Temple and Lehmann bounds for a potential that changes its power in the g wave

In the continuum in three dimensions, H = −∇² + V(r) (ħ = 1, mass ½), with V(r) = 0.5r³/(1 + r). Bound the lowest level E with ℓ = 4, using N-term polynomials in r times r⁵ e^(−2r) or in r² times r⁵ e^(−0.35r²) as reduced radial functions. Errors are relative to the kinetic energy.

Bounds are rounded outwards (lower ones down, upper ones up), and Temple's parameter ρ is rounded down. Errors and the gap come from the printed numbers; errors marked "under" are worst cases, rounded up.

Temple's bound, E ≥ ⟨H⟩ − σ²/(ρ − ⟨H⟩) with σ² = ⟨H²⟩ − ⟨H⟩², follows from (H − E)(H − ρ) ≥ 0. It needs a ρ above ⟨H⟩ and no higher than the rest of this sector's spectrum. Interval arithmetic shows V ≥ −0.5084 + 0.430336r². That harmonic potential, a constant plus b²r² with b = 0.656, adds b(4n + 11) to that constant for n nodes. It therefore has its second level at −0.5084 + 0.656·15 ≈ 9.332, so take ρ = 9.3. For reference, node counting gives 6.75019391 < E < 6.75019392, with a kinetic energy near 3.57. The tables give the N-term Ritz upper bound, that state's variance and Temple bound, and Lehmann's lower bound. Brackets give errors from the middle of the node count's interval.

For u = r⁵ e^(−2r), Hu/u = 20/r − 4 + 0.5r³/(1 + r). ⟨1/r⟩ = 2/5 = 0.4 and ⟨r³/(1 + r)⟩ ≈ 6.22016, so ⟨H⟩ ≈ 7.11008. The square is 400/r² − 160/r + 16 + 20r²/(1 + r) − 4r³/(1 + r) + 0.25r⁶/(1 + r)², so ⟨H²⟩ ≈ 71.111 − 64.000 + 16.000 + 40.597 − 24.881 + 14.343 ≈ 53.170 and σ² ≈ 2.617. Temple subtracts 2.617/2.190 ≈ 1.195.
With u normalized and ru added, the matrices of 1, H and H² are S ≈ [[1, 2.75], [2.75, 8.25]], H ≈ [[7.11008, 19.2962], [19.2962, 59.6257]] and G ≈ [[53.1703, 140.092], [140.092, 451.713]]. From the unrounded entries, Ritz's equation is λ² − 17.6799λ + 75.0563 ≈ 0. Lehmann's bound, the best Temple bound in the span, is the root below ρ of det(G − ρH − λ(H − ρS)), here λ² − 24.1035λ + 110.084 ≈ 0.
N | Ritz | its σ² | its Temple bound | Lehmann
1 | 7.12 (10%) | 2.62 | 5.91 (24%) | 5.91 (24%)
2 | 7.09 (9.5%) | 2.24 | 6.07 (19%) | 6.12 (18%)
3 | 6.800 (1.4%) | 0.562 | 6.57 (5.0%) | 6.64 (3.1%)
4 | 6.790 (1.1%) | 0.549 | 6.57 (5.0%) | 6.652 (2.8%)
6 | 6.7532 (0.084%) | 0.0724 | 6.724 (0.73%) | 6.736 (0.40%)
8 | 6.75102 (0.023%) | 0.0218 | 6.7424 (0.22%) | 6.7462 (0.11%)
At N = 8 (2.1 s), the Ritz state's innermost 1% of probability carries 7% of σ², and its outermost 1% carries 81%.

For u = r⁵ e^(−0.35r²), Hu/u = 7.7 − 0.49r² + 0.5r³/(1 + r). ⟨r²⟩ = 55/7 ≈ 7.857143 and ⟨r³/(1 + r)⟩ ≈ 5.842689, so ⟨H⟩ ≈ 6.771344. The square is 59.29 − 7.546r² + 0.2401r⁴ + 7.7r³/(1 + r) − 0.49r⁵/(1 + r) + 0.25r⁶/(1 + r)², so ⟨H²⟩ ≈ 59.29000 − 59.29000 + 17.51750 + 44.98870 − 27.10426 + 10.50684 ≈ 45.90878 and σ² ≈ 0.05768. Temple subtracts 0.05768/2.529 ≈ 0.02281.
Adding r²u gives S ≈ [[1, 7.85714], [7.85714, 72.9592]], H ≈ [[6.77134, 52.4074], [52.4074, 511.253]] and G ≈ [[45.9088, 347.785], [347.785, 3628.93]]. From the unrounded entries, Ritz's equation is λ² − 16.19140438λ + 63.73001893 ≈ 0. Lehmann's is λ² − 16.9821567λ + 69.0676962 ≈ 0.
N | Ritz | its σ² | its Temple bound | Lehmann
1 | 6.7714 (0.59%) | 0.0577 | 6.7485 (0.047%) | 6.7485 (0.047%)
2 | 6.7502005 (0.00018%) | 0.0000494 | 6.750181 (0.00036%) | 6.750183 (0.00031%)
3 | 6.75019707 (0.000088%) | 0.0000285 | 6.7501858 (0.00023%) | 6.7501859 (0.00022%)
4 | 6.75019441 (0.000014%) | 6.06×10⁻⁶ | 6.7501920 (0.000054%) | 6.7501920 (0.000054%)
6 | 6.750193942 (under 9×10⁻⁷%) | 5.63×10⁻⁷ | 6.75019372 (5.5×10⁻⁶%) | 6.75019372 (5.5×10⁻⁶%)
At N = 6 (2.2 s), the Ritz state's innermost 1% of probability carries 46% of σ², and its outermost 1% carries 17%. The node count's ρ = 9.4 would take Lehmann's bound to 6.75019373 (5.2×10⁻⁶%).

With ρ = 9.3, the tables give at best 6.75019372 ≤ E ≤ 6.750193942, a gap of 6.2×10⁻⁶%.